Frustrating spins 1 on a 7-site fragment of the kagome lattice

All 7 sites have spin s = 1. H = Σ J Sᵢ·Sⱼ over 8 bonds:
J = 1 on 1–2, 1–5, 2–3, 3–4, 3–6, 5–7
J = x on 2–5, 4–6
As x rises from 0, bound the first point x* at which the ground state's total spin changes.

Bounds are rounded outwards (lower ones down, upper ones up), and the intercepts and slopes of the states' lines are rounded up. Percentages come from the printed bounds.

Write H = A + xB. For x ≤ 0, Lieb–Mattis applies to the sublattices {1,3,7} and {2,4,5,6}, of spins 3×1 = 3 and 4×1 = 4, so S = 1. Let E be the lowest energy with S = 1, and F that of the other 7 sectors. Certified diagonalization (<0.1 s) gives, at x = 0:
S | multiplets | energy ≥ | slope ⟨B⟩ ≤
0 | 36 | −7.371 | −0.195
1 | 91 | −8.333 | 1.814
2 | 105 | −7.949 | 1.660
3 | 84 | −6.795 | 1.597
4 | 49 | −4.601 | 1.793
The 3 sectors left out have energy ≥ −1.665.

Split B into solvable pieces:
  S₂·S₅ ≥ −1×(1 + 1) = −2
  S₄·S₆ ≥ −1×(1 + 1) = −2
So B ≥ −2 − 2 = −4. By Weyl, F ≥ −7.949 − 4x while E's state at x = 0 gives E ≤ −8.332 + 1.814x, so x* ≥ 0.383/5.814 ≥ 0.0658.

E and F are concave, so they lie above their chords and below their states' lines ⟨A⟩ + x⟨B⟩. The spin holds while one of E's lines is under F's chords, and has changed once one of F's lines is under E's chords. A coarse scan first finds the spin changed at x = 0.5, so start there.
x = 0.5: E ≥ −7.469 with line −8.268 + 1.601x, and F ≥ −7.507 (S = 0) with line −7.316 − 0.38x.
  −8.268 + 1.601x minus F's chord is −0.319 at 0 and 0.0395 at 0.5, so x* ≥ 0.5×0.319/0.3585 ≥ 0.444.
  −7.316 − 0.38x minus E's chord is 1.017 at 0 and −0.037 at 0.5, so x* ≤ 0.5×1.017/1.054 ≤ 0.483.
x = 0.46: E ≥ −7.534 with line −8.282 + 1.628x, and F ≥ −7.493 (S = 0) with line −7.327 − 0.358x.
  [0, 0.46] is safe: at worst, at 0.46, −7.533 < −7.493.
  −8.282 + 1.628x minus F's chord is −0.04012 at 0.46 and 0.039 at 0.5, so x* ≥ 0.46 + 0.04×0.04012/0.07912 ≥ 0.4802.
  −7.327 − 0.358x minus E's chord is 0.04232 at 0.46 and −0.037 at 0.5, so x* ≤ 0.46 + 0.04×0.04232/0.07932 ≤ 0.4814.

So 0.4802 ≤ x* ≤ 0.4814. The width is 0.25% of the lower end, and Weyl's bound reached 14% of that end. To first order in x, S = 0 would cross at (−7.371 + 8.333)/(1.814 + 0.195) ≈ 0.479. Classical spins start to cant near 0.500. Further diagonalization finds a ground state with S = 0 at x = 0.483, 0.5 and 1; S = 1 at x = 1.5, 2, 3, 5 and 10.